The best shape of cluster for the Falicov–Kimball model on the stacked Lieb lattice at n = 2/3

Spin-½ electrons move on an infinite three-dimensional lattice with sites A, B and C in each cell. Each cell's bonds, with the far end's cell offset in brackets, are of three types:
  α: A–B, A–C, B–A(1,0,0), C–A(0,1,0), with t↑ = 1
  β (between layers): A–A(0,0,1), with t↑ = 0.25
  γ (between layers): B–B(0,0,1), C–C(0,0,1), with t↑ = 0.25
Coordination numbers are 6 for A, and 4 for B and C.

  H = −Σ_bonds t↑ T↑_ij + Σ_sites U d_i,

with T↑_ij = c†_i↑ c_j↑ + h.c., n_i = n_i↑ + n_i↓ and d_i = n_i↑ n_i↓. Here U = 2. There are n = 2/3 electrons per site, or 2 per cell, with any magnetization, and e is the ground-state energy per site.

Which of these clusters of five sites gives the highest lower bound on e? Sites are named by position, so B100 is site B of cell (1,0,0).
  (a) A000 A001 A002 B002 B003
  (b) A000 B000 B001 A101 A102
  (c) A000 B000 A001 C001 C002
  (d) A001 B001 B002 A100 A101
  (e) A000 A001 B001 C001 B002
  (f) A000 B000 A001 B001 A002
  (g) A000 B000 A001 B001 B002
  (h) A000 B000 A001 B001 A100
  (i) A000 B000 C000 A001 B001

Bounds are rounded outwards (lower ones down, upper ones up). Gaps come from the printed numbers.

Averaging a ground state over the lattice's symmetries keeps its energy and gives equivalent terms equal means. The equivalent sites are B ~ C. So if a cluster operator h has the same total coefficient, for each type of term, as one cell of H − μ Σ n_i, then 3e − 2μ = ⟨h⟩, which is at least the lowest level λ of h over all sectors of particle number and Sᶻ. Each bound has its own best μ, and a cluster's means refer to a mixture of the lowest states of h with the right density. A cell has four α bonds, one β bond and two γ bonds, so with the sites numbered as listed, equal weights are:
cluster | bonds | shape | weight of a bond (α, β, γ) | of a site (A, B)
(a) | α 34, β 12 23, γ 45 | path | 4, 1/2, 2 | 1/3, 1
(b) | α 12 34, β 45, γ 23 | path | 2, 1, 2 | 1/3, 1
(c) | α 12 34, β 13, γ 45 | path | 2, 1, 2 | 1/2, 2/3
(d) | α 12 25, β 45, γ 23 | tree | 2, 1, 2 | 1/3, 1
(e) | α 23 24, β 12, γ 35 | tree | 2, 1, 2 | 1/2, 2/3
(f) | α 12 34, β 13 35, γ 24 | 4-ring, one dangling site | 2, 1/2, 2 | 1/3, 1
(g) | α 12 34, β 13, γ 24 45 | 4-ring, one dangling site | 2, 1, 1 | 1/2, 2/3
(h) | α 12 25 34, β 13, γ 24 | 4-ring, one dangling site | 4/3, 1, 2 | 1/3, 1
(i) | α 12 13 45, β 14, γ 25 | 4-ring, one dangling site | 4/3, 1, 2 | 1/2, 2/3

Upper bounds come from trial states. Uncorrelated sites, filled at random so as to minimize just the on-site terms, have energy 0. A Hartree–Fock state (local spins up to 0.37, a net spin of 0.33 per site) gives e ≤ −0.6411. Separate rods holding 11/21 of the bonds, in matrix-product states of bond dimension 50, give e ≤ −0.6102. A gap is the distance from a lower bound to −0.6411, relative to the energy 0.6411 gained over the uncorrelated sites.

Each bound is at its best μ. N lists the particle numbers in one optimal mixture, with uncertified probabilities.
cluster | equal weights | optimized weights | gap | N | seconds
(a) | −1.3860 | −1.2324 | 92% | 3 (0.517), 4 (0.350), 5 (0.126), 6 (0.007) | 0.4
(b) | −1.2738 | −1.2235 | 91% | 3 (0.517), 4 (0.348), 5 (0.135) | 0.4
(c) | −1.3092 | −1.2261 | 91% | 3 (0.61), 4 (0.38), 5 (0.01) | 0.5
(d) | −1.0181 | −0.9383 | 46% | 3 (0.44), 4 (0.56) | 0.4
(e) | −1.0377 | −0.9834 | 53% | 3 (0.74), 4 (0.26) | 0.4
(f) | −1.2645 | −1.2112 | 89% | 3 (0.52), 4 (0.35), 5 (0.13) | 0.8
(g) | −1.2923 | −1.2110 | 89% | 3 (0.60), 4 (0.40) | 0.5
(h) | −1.0166 | −0.9249 | 44% | 3 (0.43), 4 (0.57) | 0.4
(i) | −1.0438 | −0.9690 | 51% | 3 (0.74), 4 (0.26) | 0.5

Cluster (h) is best either way. Reweighting helps (a) most, by 0.1536.

The weights of (a), at μ = 0.8, round to
  h = −4 T↑_34 − 0.25 T↑_23 − 0.5 T↑_45 + 2 d_3 + 3.61 d_4 + 0.39 d_5 − 0.8 n_3 − 1.58 n_4 − 0.02 n_5.
With 0, 1, 2, … electrons the lowest levels are about 0.00, −5.24, −5.296, −5.299, −5.299, −5.299, −5.299, −5.291, −4.91, −4.47, 1.20. The proved minimum gives e ≥ [−5.2988 + 0.8 × 2]/3 ≥ −1.2330. A separate certificate, not shown, has less rounded coefficients, and its own minimum over all particle numbers gives −1.2324.

The weights of (d), at μ = 0.71, round to
  h = −1.76 T↑_12 − 2.24 T↑_25 − 0.25 T↑_45 − 0.5 T↑_23 + 0.18 d_1 + 0.17 d_4 + 1.65 d_5 + 3.35 d_2 + 0.65 d_3 − 0.09 n_1 − 0.03 n_4 − 0.59 n_5 − 1.43 n_2 + 0.01 n_3.
The levels are about 0.00, −3.86, −4.233, −4.239, −4.236, −4.220, −4.10, −3.89, −3.26, −2.55, 1.74. The proved minimum gives e ≥ [−4.2393 + 0.71 × 2]/3 ≥ −0.9398. A separate certificate with less rounded coefficients gives −0.9383.

For (h), at μ = 0.67, h is the sum over rows of the coefficient times the average of the operators.
operators | equal share | mean at equal shares (uncertified) | optimized coefficient, rounded
T↑_ij on α bonds, total −4:
  T↑_12 | 1/3 | 0.68 | −1.88
  T↑_25 | 1/3 | 0.72 | −2.01
  T↑_34 | 1/3 | 0.93 | −0.11
d_i on A, total 2:
  d_1 | 1/3 | 0.00 | 0.44
  d_3 | 1/3 | 0.17 | 0.31
  d_5 | 1/3 | 0.00 | 1.25
d_i on B and C, total 4:
  d_2 | 1/2 | 0.00 | 3.13
  d_4 | 1/2 | 0.00 | 0.87
n_i on A, total −0.67:
  n_1 | 1/3 | 0.73 | −0.1
  n_3 | 1/3 | 0.92 | −0.08
  n_5 | 1/3 | 0.69 | −0.49
n_i on B and C, total −1.34:
  n_2 | 1/2 | 0.56 | −1.34
  n_4 | 1/2 | 0.66 | 0
The terms that leave no choice add −0.25 T↑_13 − 0.5 T↑_24.
The levels are about 0.00, −3.67, −4.075, −4.114, −4.118, −4.079, −3.89, −3.56, −2.95, −2.07, 1.98. The proved minimum gives e ≥ [−4.1180 + 0.67 × 2]/3 = −0.9260. A separate certificate with less rounded coefficients gives −0.9249. Equal weights let ⟨T↑_34⟩ exceed ⟨T↑_12⟩ by 0.25, and the optimum brings both to about 0.68.

The gap 0.2838 of (h) splits among the terms of H by the difference of their uncertified means:
term | coefficient per site | mean in the bound | in the best trial state | part of the gap
T↑_ij on α bonds | −4/3 | 0.6815 | 0.4744 | 0.2761
T↑_ij on β bonds | −1/12 | 0.2763 | 0.0210 | 0.0213
T↑_ij on γ bonds | −1/6 | 0.1275 | 0.0415 | 0.0143
d_i on A | 2/3 | 0.0420 | 0.0000 | −0.0280
d_i on B and C | 4/3 | 0.0000 | 0.0000 | 0.0000
These approximate parts add up to 0.2837.

Two shapes can share H, each adding its own λ. Pairing (h) with (i) gives −0.9118 and with (e) −0.9138, and pairing it with (a), (b), (c), (d), (f) or (g) gains nothing at this precision.

Result: −0.9118 ≤ e ≤ −0.6411, a gap of 42%. The lower bound comes from pairing (h) with (i), by a separate certificate that is not shown.

With U tripled, the optimized bounds become (a) −1.1239, (b) −1.1141, (c) −1.1204, (d) −0.9187, (e) −0.9695, (f) −1.1009, (g) −1.1003, (h) −0.9054 and (i) −0.9575, so the lead is unchanged.